The band edge of a layered potential

(a) A particle on the line has H = −d²/dx² + V (ħ²/2m = 1). V is periodic, and each period has layers of widths w = (1, 1/2, 1, 1/2, 1) and heights h = (0, 4, 0, 10, 8). Enclose the bottom E₀ of the spectrum.
(b) As in (a), with h = (0, 4, 1, 10, 8).
(c) As in (a), with h = (0, 4, 8, 10, 8).

Bounds are rounded outwards (lower ones down, upper ones up), the free gap is rounded down, and the rank-one test's sum is rounded up. Percentages come from the rounded numbers as printed.

(a) The bottom belongs to a periodic function, and H ≥ V + W′ − W² for any W. The mean of V is μ = (2 + 5 + 8)/4 = 15/4, an upper bound. With W′ = μ − V, W passes the interfaces at 0, 15/4, 29/8, 59/8, 17/4, 0 plus a constant, so centring it gives E₀ ≥ 15/4 − (59/16)² = −2521/256 > −9.85, no better than min V.

On one period −d²/dx² ≥ Δ(1 − |1⟩⟨1|), with Δ ≤ 4π²/(Σw)², the free gap, and |1⟩ the normalized constant. By Cauchy–Schwarz, H ≥ E if E < Δ and Σw/(h + Δ − E) ≤ Σw/Δ. Here π²/4 > 12/5 = Δ, and E = 4/5 passes the rank-one test: 5/8 + 5/56 + 5/8 + 5/116 + 5/48 ≤ 1.49 ≤ 5/3. So E₀ ≥ 4/5 = 0.8.

For an upper bound let g be periodic with mean zero and g″ = V − μ, so that ∫Vg = −∫g′². At depth t in each layer, the first-order correction is
  g = −11/32 + 57t/16 − 15t²/8: ∫g′² = 1029/256, ∫g² = 939/1024
  g = 43/32 − 3t/16 + t²/8: ∫g′² = 13/1536, ∫g² = 52511/61440
  g = 41/32 − t/16 − 15t²/8: ∫g′² = 1261/256, ∫g² = 2221/3072
  g = −21/32 − 61t/16 + 25t²/8: ∫g′² = 4513/1536, ∫g² = 11849/12288
  g = −57/32 − 11t/16 + 17t²/8: ∫g′² = 2743/768, ∫g² = 33857/15360
In all ∫g′² = 2969/192, ∫g² = 43493/7680 and ∫(V − μ)g² = 72641/7680. So 1 + (1/2)g gives E₀ ≤ 15/4 + (−2969/256 + 72641/30720)/(4 + 43493/30720) < 2.05.

So 0.80 ≤ E₀ ≤ 2.05, a gap of 70% of the depth below V's mean (1.79). Numerically (uncertified) E₀ ≈ 1.959. On the same scale the lower bounds −9.85 and 0.80 miss it by 660% and 65%, and the upper bounds 3.75 and 2.05 by 100% and 5.1%.

(b) The mean of V is μ = (2 + 1 + 5 + 8)/4 = 4, an upper bound. With W′ = μ − V, W passes the interfaces at 0, 4, 4, 7, 4, 0 plus a constant, so centring it gives E₀ ≥ 4 − (7/2)² = −33/4 = −8.25, no better than min V.

Here π²/4 > 12/5 = Δ, and E = 5/4 passes the rank-one test: 20/23 + 10/103 + 20/43 + 10/223 + 20/183 ≤ 1.586 ≤ 5/3. So E₀ ≥ 5/4 = 1.25.

At depth t in each layer, the first-order correction is
  g = −3/16 + 57t/16 − 2t²: ∫g′² = 2899/768, ∫g² = 1389/1280
  g = 11/8 − 7t/16: ∫g′² = 49/512, ∫g² = 4933/6144
  g = 37/32 − 7t/16 − 3t²/2: ∫g′² = 1153/256, ∫g² = 7937/15360
  g = −25/32 − 55t/16 + 3t²: ∫g′² = 1153/512, ∫g² = 30953/30720
  g = −7/4 − 7t/16 + 2t²: ∫g′² = 2899/768, ∫g² = 2459/1280
In all ∫g′² = 2765/192, ∫g² = 40961/7680 and ∫(V − μ)g² = 5017/640. So 1 + (1/2)g gives E₀ ≤ 4 + (−2765/256 + 5017/2560)/(4 + 40961/30720) < 2.35.

So 1.25 ≤ E₀ ≤ 2.35, a gap of 63% of the depth below V's mean (1.76). Numerically (uncertified) E₀ ≈ 2.238. On the same scale the lower bounds −8.25 and 1.25 miss it by 596% and 56%, and the upper bounds 4.00 and 2.35 by 100% and 6.4%.

(c) The mean of V is μ = (2 + 8 + 5 + 8)/4 = 23/4, an upper bound. With W′ = μ − V, W passes the interfaces at 0, 23/4, 53/8, 35/8, 9/4, 0 plus a constant, so centring it gives E₀ ≥ 23/4 − (53/16)² = −1337/256 > −5.23, no better than min V.

Here π²/4 > 12/5 = Δ, and E = 3/2 passes the rank-one test: 10/9 + 5/49 + 10/89 + 5/109 + 10/89 ≤ 1.49 ≤ 5/3. So E₀ ≥ 3/2 = 1.5.

At depth t in each layer, the first-order correction is
  g = 29/32 + 57t/16 − 23t²/8: ∫g′² = 2479/768, ∫g² = 47237/15360
  g = 51/32 − 35t/16 − 7t²/8: ∫g′² = 5341/1536, ∫g² = 33559/61440
  g = 9/32 − 49t/16 + 9t²/8: ∫g′² = 1069/256, ∫g² = 16673/15360
  g = −53/32 − 13t/16 + 17t²/8: ∫g′² = 337/1536, ∫g² = 87029/61440
  g = −49/32 + 21t/16 + 9t²/8: ∫g′² = 1629/256, ∫g² = 3851/5120
In all ∫g′² = 3353/192, ∫g² = 10561/1536 and ∫(V − μ)g² = −65159/7680. So 1 + (1/2)g gives E₀ ≤ 23/4 + (−3353/256 − 65159/30720)/(4 + 10561/6144) < 3.09.

So 1.50 ≤ E₀ ≤ 3.09, a gap of 53% of the depth below V's mean (3.02). Numerically (uncertified) E₀ ≈ 2.727. On the same scale the lower bounds −5.23 and 1.50 miss it by 263% and 41%, and the upper bounds 5.75 and 3.09 by 100% and 12%.